Two-mode Rabi model: fifth level of a sector

A doublet (σz = ±1, σ₊ = σ₋† = |↑⟩⟨↓|) couples to untruncated oscillators a and b. In units of a's quantum,
H = a†a + b†b + 0.25σz + 0.2(ab + a†b†)(σ₊ + σ₋).
Enclose the fifth-lowest eigenvalue E among the states that H connects to |1,0,↓⟩ (one quantum in a, none in b).

Bounds are rounded outwards (lower ones down, upper ones up). Gaps and percentage errors come from the printed numbers.

abσ₊ annihilates |1,0,↓⟩, and a†b†σ₊ and a†b†σ₋ alternately generate |1,0,↓⟩, |2,1,↑⟩, |3,2,↓⟩, |4,3,↑⟩, |5,4,↓⟩, …. In this chain d(n) = ⟨n|H|n⟩ and β(n) = ⟨n−1|H|n⟩², counting sites from 0.
|2j+1,2j,↓⟩: d(2j) = (2j+1) + 2j − 0.25 = 4j + 0.75, β(2j) = 0.04(2j+1)(2j).
|2j+2,2j+1,↑⟩: d(2j+1) = (2j+2) + (2j+1) + 0.25 = 4j + 3.25, β(2j+1) = 0.04(2j+2)(2j+1).
Thus d = 0.75, 3.25, 4.75, 7.25, 8.75, 11.25, 12.75, 15.25, … and β = 0, 0.08, 0.24, 0.48, 0.8, 1.2, 1.68, 2.24, ….

For any weight q > 0, a link can lower the energy by at most qψ(n)² + (β/q)ψ(n−1)², by a completed square. So H ≥ diag R, with R(n) = d(n) − q(n) − β(n+1)/q(n+1) and q(0) = 0. For the tail, q(2j) = 0.25(2j+1) and q(2j+1) = 0.25(2j+2) give, for n ≥ 1,
R(2j) = 4j + 0.75 − 0.25(2j+1) − 0.16(2j+1) = 3.18j + 0.34,
R(2j+1) = 4j + 3.25 − 0.25(2j+2) − 0.16(2j+2) = 3.18j + 2.43.
Beyond site 8, R(n) ≥ R(9) = 15.15 ≥ x = 8.744, so there the pivots of H − x, eliminated inwards by p(n) = d(n) − x − β(n+1)/p(n+1), are at least q(n). From q(9) = 2.5, rounding down:
p(8): 8.006 − 3.6/2.5 → 6.566
p(7): 6.506 − 2.88/6.566 → 6.067
p(6): 4.006 − 2.24/6.067 → 3.636
p(5): 2.506 − 1.68/3.636 → 2.043
p(4): 0.006 − 1.2/2.043 → −0.582
p(3): −1.494 + 0.8/0.582 → −0.12
p(2): −3.994 + 0.48/0.12 → 0.006
p(1): −5.494 − 0.24/0.006 → −45.494
p(0): −7.994 + 0.08/45.494 → −7.993
With four negative pivots, Sylvester's law of inertia allows at most four levels below x, so E ≥ 8.744.

Cutting the chain after site 8 can only raise each level (Ritz). At x = 8.746, rounding up:
p(8): 8.004 → 8.004
p(7): 6.504 − 2.88/8.004 → 6.145
p(6): 4.004 − 2.24/6.145 → 3.64
p(5): 2.504 − 1.68/3.64 → 2.043
p(4): 0.004 − 1.2/2.043 → −0.583
p(3): −1.496 + 0.8/0.583 → −0.123
p(2): −3.996 + 0.48/0.123 → −0.093
p(1): −5.496 + 0.24/0.093 → −2.915
p(0): −7.996 + 0.08/2.915 → −7.968
Five are negative, so E < 8.746.

Likewise, with more digits and enough sites to converge, for levels 1 to 6:
level | uncoupled | lower | upper
1 | 0.75 | 0.7176 | 0.7177
2 | 3.25 | 3.1242 | 3.1243
3 | 4.75 | 4.7107 | 4.7108
4 | 7.25 | 6.9442 | 6.9443
5 | 8.75 | 8.7451 | 8.7452
6 | 11.25 | 10.7545 | 10.7546
Levels 2 and 3 stay at least 1.58 apart.

Levels 4 to 6 have the mean spacing D ≈ 1.91. Each row is a separate certificate, whose pivots keep more digits than the worked ones.
last site kept | lower (pivots) | upper (chain cut there) | gap/D | time
4 | 8.60 | 9.19 | 0.31 | 4 ms
5 | 8.64 | 8.82 | 0.094 | 4 ms
6 | 8.724 | 8.752 | 0.015 | 4 ms
8 | 8.745029 | 8.745128 | 5.2e-5 | 3 ms
9 | 8.7451037 | 8.7451075 | 2.0e-6 | 5 ms
11 | 8.7451067014 | 8.7451067054 | 2.1e-9 | 5 ms

The uncertified eigenvector's largest weights are 57% on |5,4,↓⟩, 24% on |4,3,↑⟩ and 16% on |6,5,↑⟩, with ⟨a†a⟩ ≈ 4.95, ⟨b†b⟩ ≈ 3.95 and ⟨σz⟩ ≈ −0.190. Second-order perturbation theory about site 4 gives 8.75 + 0.8/1.5 − 1.2/2.5 ≈ 8.803, which is too high by 3.0% of D.